Slicing a valley into transverse oscillators

(a) A particle in two dimensions has H = −∇² + V with V = x⁴/2 − 4x³ + 4(y − x)² (ħ²/2m = 1). E₀ is its lowest energy. Bound E₀ from below by solving for y at fixed x, and from above by a trial state.
(b) As in (a), with V = 3x⁴ − 4x³ + 4(y − x)².
(c) As in (a), with V = 4x⁴ − 4x³ + 4(y − x)².

Bounds are rounded outwards (lower ones down, upper ones up). Gaps and percentages come from the rounded numbers as printed.

(a) At fixed x the y oscillator has energy at least 2. So E₀ is at least the lowest level of a particle on the line, for which now V = x⁴/2 − 4x³ + 2. For real W(x), integrating ‖ψ′ + Wψ‖² by parts gives H = A†A + U, with A = d/dx + W and U = V + W′ − W². As A†A ≥ 0, E₀ ≥ inf U, and a number lies under U if the difference can be written with no negative term.

With W = bx² + a, U = (1/2 − b²)x⁴ − 4x³ − 2abx² + 2bx + 2 − a², and inf U is largest near a = −14.5 and b = 0.407. For W = 2x²/5 − 72/5,
  W′ = 4x/5 and W² = 4x⁴/25 − 288x²/25 + 5184/25
  U = 17x⁴/50 − 4x³ + 288x²/25 + 4x/5 − 5134/25
  U + 837/4 = (17/50)(x² − 100x/17 − 1/2)² + (81/850)(x − 170/27)² + 49/1800 ≥ 0
so E₀ ≥ −837/4 = −209.25.

Upper bound, in the plane. Under ψ², let x and y − κx be independent Gaussians with variances α and β, and means x₀ and 0. The Gaussian has ⟨H⟩ = 1/(4α) + 1/(4β) + κ²/(4β) + x₀⁴/2 − 4x₀³ + 3x₀²α − 12x₀α + 3α²/2 + 4β + (1 − κ)²(4x₀² + 4α), and α = 1/12, β = 1/3, κ = 1 and x₀ = 6 give E₀ ≤ 3 + 3/4 + 3/4 − 20447/96 + 4/3 = −6629/32 < −207.15.

So −209.25 ≤ E₀ ≤ −207.15, a gap of 26% of the zero-point energy (8.22). Numerically (uncertified) E₀ ≈ −207.776. On the same scale the lower bound misses it by 18%, and the upper by 7.6%. The problem on the line has its level near −208.024, so slicing causes 17% of the best lower bound's miss.

(b) At fixed x the y oscillator has energy at least 2. So E₀ is at least the lowest level of a particle on the line, for which now V = 3x⁴ − 4x³ + 2.

With W = ax², U = (3 − a²)x⁴ − 4x³ + 2ax + 2, and inf U is largest near a = 0.549. For W = x²/2,
  W′ = x and W² = x⁴/4
  U = 11x⁴/4 − 4x³ + x + 2
  U − 7/4 = 11x⁴/4 − 4x³ + x + 1/4 = (x − 1)²[(9/4)(x + 1/3)² + x²/2] ≥ 0
so E₀ ≥ 7/4 = 1.75.

Upper bound, in the plane. The Gaussian has ⟨H⟩ = 1/(4α) + 1/(4β) + κ²/(4β) + 3x₀⁴ − 4x₀³ + 18x₀²α − 12x₀α + 9α² + 4β + (1 − κ)²(4x₀² + 4α), and α = 1/4, β = 1/3, κ = 2/3 and x₀ = 1/2 give E₀ ≤ 1 + 3/4 + 1/3 − 1/8 + 4/3 + 2/9 = 253/72 < 3.52.

So 1.75 ≤ E₀ ≤ 3.52, a gap of 41% of the zero-point energy (4.30). Numerically (uncertified) E₀ ≈ 3.296. On the same scale the lower bound misses it by 36%, and the upper by 5.2%. The problem on the line has its level near 2.786, so slicing causes 33% of the best lower bound's miss.

(c) At fixed x the y oscillator has energy at least 2. So E₀ is at least the lowest level of a particle on the line, for which now V = 4x⁴ − 4x³ + 2.

With W = ax, U = 4x⁴ − 4x³ − a²x² + a + 2, and inf U is largest near a = 0.726. For W = x,
  W′ = 1 and W² = x²
  U = 4x⁴ − 4x³ − x² + 3
  U − 15/8 = 4x⁴ − 4x³ − x² + 9/8 = 4(x² − x/2 − 3/8)² + (x − 3/4)² ≥ 0
so E₀ ≥ 15/8 > 1.87.

With W = bx + a, U = 4x⁴ − 4x³ − b²x² − 2abx − a² + b + 2, and inf U is largest near a = −0.518 and b = 1.31. For W = x − 1/2,
  W′ = 1 and W² = x² − x + 1/4
  U = 4x⁴ − 4x³ − x² + x + 11/4
  U − 5/2 = 4x⁴ − 4x³ − x² + x + 1/4 = 4(x² − x/2 − 1/4)² ≥ 0
so E₀ ≥ 5/2 = 2.5.

Upper bound, in the plane. The Gaussian has ⟨H⟩ = 1/(4α) + 1/(4β) + κ²/(4β) + 4x₀⁴ − 4x₀³ + 24x₀²α − 12x₀α + 12α² + 4β + (1 − κ)²(4x₀² + 4α), and α = 1/4, β = 5/16, κ = 5/8 and x₀ = 1/4 give E₀ ≤ 1 + 4/5 + 5/16 + 21/64 + 5/4 + 45/256 = 4949/1280 < 3.87.

So 2.50 ≤ E₀ ≤ 3.87, a gap of 33% of the zero-point energy (4.16). Numerically (uncertified) E₀ ≈ 3.736. On the same scale the lower bounds 1.87 and 2.50 miss it by 45% and 30%, and the upper by 3.2%. The problem on the line has its level near 3.256, so slicing causes 39% of the best lower bound's miss.